Temple's bound with a proved gap for a C₈H₈ hydrocarbon with one square in the Hubbard model

The molecule is C₈H₈, with the SMILES C=CC1=CC(=C)C1=C. Its eight carbons, numbered in that order, have one π orbital each, and the eight bonds are 1–2–3–4–5–6, 7–8, 3–7 and 5–7. The Hamiltonian is H = −t Σ hᵢⱼ + U Σ nᵢ↑nᵢ↓, where hᵢⱼ = Σσ (c†ᵢσ cⱼσ + h.c.) hops along a bond. Here t = 1 and U = 0.75, so energies are in units of t.

With eight π electrons and total spin 0, this finite lattice model has 1,764 multiplets, with energies E₀ ≤ E₁ ≤ …. We bound E₀ from both sides, using only products of the Hamiltonian with vectors.

Bounds are rounded outwards: lower ones (including Temple's ρ) down, and upper ones (the mean energies) up. Differences and percentages come from the printed numbers.

Temple's inequality says that a state with mean energy m and variance σ² gives E₀ ≥ m − σ²/(ρ − m), provided that m < ρ ≤ E₁. It follows from ⟨(H − E₀)(H − ρ)⟩ ≥ 0. A Ritz value for E₁ is an upper bound, so it can't serve as ρ. But the repulsion is positive, so no level Eⱼ falls as U grows, and at U = 0 all are known. The Hückel levels are ±2.3563, ±1.2918, ±0.7741 and ±0.4244. Listing their occupations from the lowest up, the free singlets begin:

level | occupations | energy
E₀ | 2222 | −9.6932
E₁ | 22211 | −8.8444
E₂–E₃ | 222101, 22121 | −8.4947
E₄ | 221201 | −8.1450
E₅ | 22202 | −7.9956
E₆–E₇ | 2221001, 21221 | −7.9770
E₈–E₉ | 222011, 22112 | −7.6459
E₁₀–E₁₁ | 2212001, 212201 | −7.6273
E₁₂–E₁₅ | 222002, 221111, 22022 | −7.2962

The free E₁ gives ρ = −8.845, but at U = 0.75 the best trial state has m = −8.298759, which is above it. So start from E₁₂ ≥ −7.297 and raise U in steps, with the start and the steps planned from the numerical low spectrum up to the final U. Eⱼ ≥ x means that at most j levels lie below x, so finding i of them in a window under x leaves at most j − i below the window, there and at all larger U. Residuals verify each value to 10⁻⁴ (0.03 s in all, without the planning).

U | known | eigenvalues found below that | conclusion
0.15 | E₁₂ ≥ −7.297 | −7.3107, −7.3271, −7.3291, −7.3535 | E₈ ≥ −7.354
0.25 | E₈ ≥ −7.354 | −7.4306, −7.4747, −7.5259, −7.5933 | E₄ ≥ −7.594
0.4 | E₄ ≥ −7.594 | −7.6447, −7.7214 | E₂ ≥ −7.722
0.5 | E₂ ≥ −7.722 | −7.7880 | E₁ ≥ −7.789

So ρ = −7.789 is valid at U = 0.75, whereas such a chain from E₅ or E₈ is estimated to end near −8.20 or −8.10. The trial states are Lanczos vectors grown from the free ground singlet, which has Σ⟨nᵢ↑nᵢ↓⟩ = 8×0.250 = 2.000, and so m ≈ −9.6932 + 0.75×2.000. The tridiagonal matrix begins with −8.19, −3.38, −1.89, −0.37, 0.99 on its diagonal and 0.66, 2.03, 2.96, 3.52 beside it. Lehmann's bound is Temple's for the vector of the same Krylov space that makes it highest. Widths are shares of the 0.106 that m gains in all.

Lanczos steps | m ≥ E₀ | σ² | ρ − m | Temple | width | Lehmann | width
0 | −8.193 | 0.432 | 0.404 | −9.27 | 1016% | −9.27 | 1016%
1 | −8.281 | 0.0728 | 0.492 | −8.43 | 141% | −8.41 | 122%
2 | −8.294 | 0.0203 | 0.505 | −8.335 | 39% | −8.324 | 28%
3 | −8.2974 | 0.00621 | 0.5084 | −8.310 | 12% | −8.3058 | 7.9%
4 | −8.29829 | 0.00213 | 0.50929 | −8.3025 | 4.0% | −8.3010 | 2.6%
6 | −8.298716 | 0.000238 | 0.509716 | −8.29919 | 0.45% | −8.29903 | 0.30%
8 | −8.298755 | 0.000022 | 0.509755 | −8.298799 | 0.042% | −8.298785 | 0.028%
10 | −8.298759 | 0.0000019 | 0.509759 | −8.298763 | 0.0038% | −8.298762 | 0.0028%

Taking E₀ ≈ −8.298759, after one step the upper bound is off by 0.018 and Temple's by 0.13. The inequality allows the admixed states to sit at ρ, 0.510 above E₀, while their typical excitation energy σ²/(m − E₀) is 0.0728/0.018 ≈ 4.0. The numerical E₁ ≈ −7.287 in place of ρ would narrow Temple's last bracket by a factor of 1.98. Temple's last bound is −8.298763, and Lehmann's best gives −8.298762 ≤ E₀ ≤ −8.298759. This singlet is nondegenerate, with the next at least 0.509759 higher.